Pairing the squares of a quadratic Hamiltonian

A particle in the plane has coordinates x, y and momenta p, q, with [x, p] = [y, q] = i. Find the lowest energy E₀ of H = (−6y + p + q)² + (−2x + y + q)² + x² + (3y)².

E₀ is rounded down, and the product state's energy is rounded up. Percentages come from the rounded numbers as printed.

Number the squared operators in order, with [Lⱼ, Lₖ] = icⱼₖ. Then Lⱼ² + Lₖ² ≥ |cⱼₖ|, the difference being (Lⱼ ± iLₖ)†(Lⱼ ± iLₖ). The pairings give
  c₁₂ = 2 − 6 − 1 = −5 and c₃₄ = 0: H ≥ 5
  c₁₃ = −1 and c₄₂ = 3: H ≥ 4
  c₁₄ = −3 and c₂₃ = 0: H ≥ 3

Rotating L₂, L₃ and L₄ keeps H, and turns the first pairing's bound into n·(e ± b) for any unit vector n, where e and b are the two columns above. A rotation of all four makes two pairs that commute with each other, so the best n is sharp. Here e + b = (−5, 2, −3) and e − b = (−5, −4, −3), with squared lengths 38 and 50. So E₀ = 5√2 > 7.071.

With symmetrized products, H = 5x² − 4xy − 4xq + 46y² − 12yp − 10yq + p² + 2pq + 2q². The best centred product state has √(5·1) + √(46·2 − 5²) = √5 + √67 < 10.422, which is 47% too high, while the best plain pairing, 5, is 29% too low.